Free energy of a mixed-spin Heisenberg cluster on an open chain of 5

Quantum spins a, c, e of size 3/2 and b, d of size 1/2 have H = ΣJ S·S′ = a·b + c·d − (b·c + d·e). With ħ and Boltzmann's constant 1, bound F = −T ln Z at T = 2.

Bounds are rounded outwards (lower ones down, upper ones up), and the gaps between them come from the printed numbers.

There are 4³ × 2² = 256 states. With X = S(S + 1) = 15/4 and 3/4, the means mₙ of Hⁿ over them are m₁ = 0, m₂ = ΣJ²XX′/3 = (2×(3/4)×(15/4) + 2×(3/4)×(15/4))/3 = 15/4 and, with no triangles, m₃ = −ΣJ³XX′/6 = −(2×(3/4)×(15/4) − 2×(3/4)×(15/4))/6 = 0. Exact integer traces give the next ones as 495/16, 0, 79605/256, 0.

Adding angular momenta, a·b ≥ −5/4, −b·c ≥ −3/4, c·d ≥ −5/4 and −d·e ≥ −3/4, so H ≥ −4. Likewise a·b ≤ 3/4, −b·c ≤ 5/4, c·d ≤ 3/4 and −d·e ≤ 5/4, so H ≤ 4.

Z/256 is the mean over the spectrum of φ(x) = exp(−(1/2)x), whose derivatives alternate in sign. A Gauss, Radau or Lobatto rule replaces the spectrum by a few weighted nodes with the same first K moments. It fixes none, one or both of those two ends as nodes, and the others are the roots of an orthogonal polynomial. By Hermite's remainder it overestimates Z if it has a node at −4, and otherwise underestimates it.
K = 2: Radau gives (15/79) φ(−4) + (64/79) φ(15/16) ≈ 1.403 + 0.507, so F ≥ −12.385.
   Radau gives (64/79) φ(−15/16) + (15/79) φ(4) ≈ 1.2946 + 0.0257, so F ≤ −11.646.
K = 3: Lobatto gives (15/128) φ(−4) + (49/64) φ(0) + (15/128) φ(4) ≈ 0.8659 + 0.7656 + 0.0159, so F ≥ −12.089.
   Gauss, from the roots of 4x² − 15, gives 0.5000 φ(−√15/2) + 0.5000 φ(√15/2) ≈ 1.31666 + 0.18987, so F ≤ −11.909.
K = 4: Radau, from the roots of 196x² − 288x − 465, gives (270/3823) φ(−4) + 0.5820 φ(−0.9718) + 0.3474 φ(2.441) ≈ 0.522 + 0.946 + 0.103, so F ≥ −11.994.
   Radau, from the roots of 196x² + 288x − 465, gives 0.3474 φ(−2.441) + 0.5820 φ(0.9718) + (270/3823) φ(4) ≈ 1.177 + 0.358 + 0.010, so F ≤ −11.960.
K = 5: Lobatto, from the roots of 196x² − 465, gives (135/2671) φ(−4) + 0.4495 φ(−√465/14) + 0.44946 φ(√465/14) + (135/2671) φ(4) ≈ 0.373 + 0.971 + 0.208 + 0.007, so F ≥ −11.979.
   Gauss, from the roots of 4x³ − 33x, gives 0.2273 φ(−√33/2) + (6/11) φ(0) + 0.22727 φ(√33/2) ≈ 0.956 + 0.545 + 0.054, so F ≤ −11.973.
K = 6: Radau, from the roots of x³ − 1.305x² − 6.333x + 3.096, gives 0.03184 φ(−4) + 0.2966 φ(−2.205) + 0.4892 φ(0.4606) + 0.1824 φ(3.049) ≈ 0.235 + 0.893 + 0.389 + 0.040, so F ≥ −11.976.
   Radau, from the roots of x³ + 1.30486x² − 6.33266x − 3.09570, gives 0.182358 φ(−3.04888) + 0.4892 φ(−0.4606) + 0.29662 φ(2.2046) + 0.03184 φ(4) ≈ 0.837 + 0.616 + 0.099 + 0.004, so F ≤ −11.974.

Twenty traces took 0.01 s. Gaps are relative to −T ln 256 − F, which is 0.885 at the last row's midpoint.
K | F ≥ | F ≤ | gap
6 | −11.97548 | −11.97480 | 0.077%
7 | −11.975169 | −11.975086 | 0.0094%
8 | −11.9751164 | −11.9751084 | 0.00090%
9 | −11.97511262 | −11.97511183 | 8.9×10⁻⁵%
For the lower bound at K = 6, the floor −3.72 from a certified diagonalization gives −11.97538.

Lieb's coherent-state bounds put Z/256 between those of classical spins of lengths S and S + 1. On this tree they are products of sinh(u)/u over bonds, where u is |J|/T times the two lengths. The shorter spins have u = 3/8 (×4) and the longer ones 15/8 (×4), so −15.33 ≤ F ≤ −11.27.

The susceptibility has χT = tr M²e^(−H/T)/Z, with M = ΣSᶻ. The same rules bound that trace, on the spectrum weighted by M², and it is divided by the opposite bound on Z. The mean of M² over all states is ΣX/3 = 17/4, that of M²H is (2/9)ΣJXX′ = 0, and higher powers of H give 45/4, 0, 2315/32, 0. With K = 12:
T | F ≥ | F ≤ | χT ≥ | χT ≤
8 | −44.595 | −44.594 | 4.213 | 4.214
4 | −22.643 | −22.642 | 4.110 | 4.111
2 | −11.976 | −11.975 | 3.764 | 3.765
1 | −7.092 | −7.091 | 2.969 | 2.970
1/2 | −5.048 | −5.047 | 2.081 | 2.084